Nucleation of superconductivity in a film in a stepped magnetic field

The linearized Ginzburg–Landau operator H = −∂²/∂x² + (−i∂/∂y − A(x))² acts in the continuum strip, with ∂ψ/∂x = 0 at x = 0 and ψ = 0 at x = 2.5. The field B = A′ is 2 for 0 < x < 2 and 0.5 for 2 < x < 2.5, and A(0) = 0. Enclose E, the bottom of the spectrum.

Bounds are rounded outwards (lower ones down, upper ones up), and the least values of G and the parabolas' minima are rounded down. Gaps come from the printed numbers.

Here A = 2x and ½x + 3 in turn. For ψ = e^(iky)f(x), the potential for f is (A − k)², with lowest level E(k).

From above, take f = 10 − 3x − x² on 0 < x < 2, and 0 elsewhere.
x | ∫f² | ∫f′² | ∫Af² | ∫A²f²
0 to 2 | 1216/15 | 158/3 | 1352/15 | 16192/105
The best k is ⟨A⟩ ≈ 1.11184, with energy 0.6497 + 1.9023 − 1.2362, so E ≤ 1.316.

At k = 1.1, for any continuous F, expanding ∫(f′ + Ff)² ≥ 0 bounds E(k) by the least of G = F′ − F² + (A − 1.1)².
x | F | G | least
0 to 0.25 | 0.6x | 1.81 − 4.4x + 3.64x² | 0.937
0.25 to 0.5 | −0.13 + 1.12x | 2.3131 − 4.1088x + 2.7456x² | 0.945
0.5 to 0.75 | −0.27 + 1.4x | 2.5371 − 3.644x + 2.04x² | 0.951
0.75 to 1 | −0.3 + 1.44x | 2.56 − 3.536x + 1.9264x² | 0.937
1 to 1.25 | −0.3 + 1.44x | 2.56 − 3.536x + 1.9264x² | 0.950
1.25 to 1.5 | −0.05 + 1.24x | 2.4475 − 4.276x + 2.4624x² | 0.950
1.5 to 1.75 | 0.91 + 0.6x | 0.9819 − 5.492x + 3.64x² | 0.933
1.75 to 2 | 3.64 − 0.96x | −12.9996 + 2.5888x + 3.0784x² | 0.958
2 to 2.25 | 10.76 − 4.52x | −116.6876 + 99.1704x − 20.1804x² | 0.931
2.25 to 2.5 | 17.24 − 7.4x | −301.0076 + 257.052x − 54.51x² | 0.934
The boundary term has the right sign, as F(0) = 0 ≥ 0, so E(1.1) ≥ 0.931, against an uncertified estimate of 1.181.

A ranges from 0 to 4.25, and beyond those k the potential only rises. In between, E(k) − k² is a minimum of functions linear in k, so it's concave and lies above its chords. Fine step potentials bound E(k) at each node:
k | E(k) ≥ | parabola below E back to the last node (rounded) | its minimum
0 | 1.999 | – | –
0.9 | 1.201 | k² − 1.7867k + 1.9990 | 1.200 at 0.89
1.1 | 1.180 | k² − 2.1050k + 2.2855 | 1.177 at 1.05
1.3 | 1.206 | k² − 2.2700k + 2.4670 | 1.178 at 1.14
2 | 1.553 | k² − 2.8043k + 3.1616 | 1.195 at 1.40
4.25 | 4.023 | k² − 5.1522k + 7.8574 | 1.221 at 2.58
The weakest stretch, 0.9 to 1.1, gives E ≥ 1.177.

Finite elements at k = 1.084 give E ≤ 1.18091. Adding nodes where the bound is weakest, with each E(k) bounded to five places:
nodes | weakest k | lower | gap/max abs(B) | seconds
2 | 1.89 | −1.6 | 1.4 | 0.04
4 | 1.34 | 1.121 | 0.030 | 0.07
7 | 1.13 | 1.1796 | 6.6e-4 | 0.1
9 | 1.09 | 1.18071 | 1.0e-4 | 0.1
With 9 nodes, the parabolas stay above the unrounded upper bound outside [1.05, 1.14], so any minimizing k lies there.

At k = 1.084, ⟨x⟩ ≈ 0.54, ⟨(A − k)²⟩ ≈ 0.585 and E″ ≈ 1.2, and the regions hold 0.99917 and 8.3e-4 of the state (uncertified).